An electron around a charged core in a spherical shell: local-energy bounds

In effective atomic units, H = −½∇² − 1/r acts in the 3D continuum region 3 < r < 9, with ψ = 0 on both walls. Bound E, the second level with ℓ = 1, from both sides. Levels are counted within that sector.

Bounds, including intermediate ones, are rounded outwards (lower ones down, upper ones up). Gaps and shortfalls come from the printed numbers.

Since −1/r ≥ −1/3, and the second level without it is at least 0.5832, E ≥ 0.2498. Removing the walls at r = 3 and 9 lowers every level, to the Coulomb level n = 1 + 2 = 3, so E ≥ −1²/(2·3²) ≥ −0.05556. A share 0.46 of the kinetic energy holds −1/r above its level n = 2, −0.125/0.46. The other 0.54 sees the empty cavity, whose second level exceeds 0.5832, so E ≥ 0.54·0.5832 − 0.125/0.46 ≥ 0.04318.

Put r = 3 + 6x and write the radial function as f(x)/r. On 0 < x < 1,
  Hf = [−(1 + 4x + 4x²)f″ − (16 + 48x)f]/(72 + 288x + 288x²).
The boundary conditions are f(0) = 0 and f(1) = 0. Any such f with one simple node and a bounded local energy e = Hf/f is the second eigenfunction of H − e, with eigenvalue 0, so E lies between the extremes of e. The node is put at x = 1/2. For e to stay finite, f needs f″(0) = 0, f″(1) = 0 and f″(1/2) = 0.

Degree 5 allows:
  f = x(1 − x)(1 − 2x)(1 + 3x − 3x²) = x − 10x³ + 15x⁴ − 6x⁵,
  f′ = 1 − 30x² + 60x³ − 30x⁴,
  f″ = −60x + 180x² − 120x³,
  (72 + 288x + 288x²)·Hf = 44x + 12x² − 200x³ − 144x⁵ + 288x⁶,
  e = (11 + 36x + 36x² + 36x³)/(18 + 126x + 234x² − 216x⁴).
Expand both polynomials in x^j(1 − x)^(4 − j):
j | numerator | denominator | ratio
0 | 11 | 18 | 0.611
1 | 80 | 198 | 0.404
2 | 210 | 720 | 0.292
3 | 260 | 918 | 0.283
4 | 119 | 162 | 0.735
The denominators are positive, so f has no other zero and e is a weighted mean of the ratios. Rows 3 and 4 prove 0.283 ≤ E ≤ 0.735.

Degree 7 does better:
  f = x(1 − x)(1 − 2x)(1 + 3x − 6x³ + 3x⁴) = x − 7x³ + 21x⁵ − 21x⁶ + 6x⁷,
  f′ = 1 − 21x² + 105x⁴ − 126x⁵ + 42x⁶,
  f″ = −42x + 420x³ − 630x⁴ + 252x⁵,
  (72 + 288x + 288x²)·Hf = 26x + 120x² − 140x³ − 714x⁴ + 252x⁵ + 840x⁶ − 96x⁷ − 288x⁸,
  e = (13 + 99x + 201x² + 48x³ − 132x⁴ − 72x⁵)/(36 + 252x + 576x² + 216x³ − 756x⁴ − 432x⁵ + 432x⁶).
Expand both polynomials in x^j(1 − x)^(6 − j):
j | numerator | denominator | ratio
0 | 13 | 36 | 0.361
1 | 177 | 468 | 0.378
2 | 891 | 2376 | 0.375
3 | 2102 | 5760 | 0.365
4 | 2403 | 6408 | 0.375
5 | 1185 | 2484 | 0.477
6 | 157 | 324 | 0.485
Rows 0 and 6 prove 0.361 ≤ E ≤ 0.485.

The next level in the sector is Δ ≈ 0.685 higher. Polynomials that share a numerical solution's node, near x = 0.4867, are fitted to flatten e about its energy. Checked exactly, they give:
degree | lower | upper | gap/Δ | seconds
7 | 0.34 | 0.47 | 0.19 | 0.008
9 | 0.4020 | 0.4051 | 0.0045 | 0.02
11 | 0.403623 | 0.403694 | 1.0e-4 | 0.02
13 | 0.4036590 | 0.4036602 | 1.8e-6 | 0.03
16 | 0.4036595887 | 0.4036595915 | 4.1e-9 | 0.05

At E ≈ 0.4037 the eigenfunction's series begins x − 7.51x³ + 1.33x⁴ + 16.9x⁵, and f begins x − 7x³ + 21x⁵. The printed f of degree 7 has ⟨r⟩ ≈ 6.000, against 6.032 for the eigenfunction (both uncertified). Its bounds are 0.18 Δ apart, while its mean energy is only 3.6e-4 Δ below E (from unrounded values). With the node held at 1/2, the fit of degree 16 gives only 0.362 ≤ E ≤ 0.444, a gap of 0.12 Δ. The comparison bounds fall short of the best upper bound by 0.22 Δ (potential's minimum), 0.67 Δ (free atom) and 0.53 Δ (shared kinetic energy).

Local-energy bounds on the same level as the outer wall moves:
outer wall's r | lower | upper
7.2 | 0.95762 | 0.95763
8.4 | 0.52712 | 0.52713
9 | 0.40365 | 0.40366
10.8 | 0.19322 | 0.19323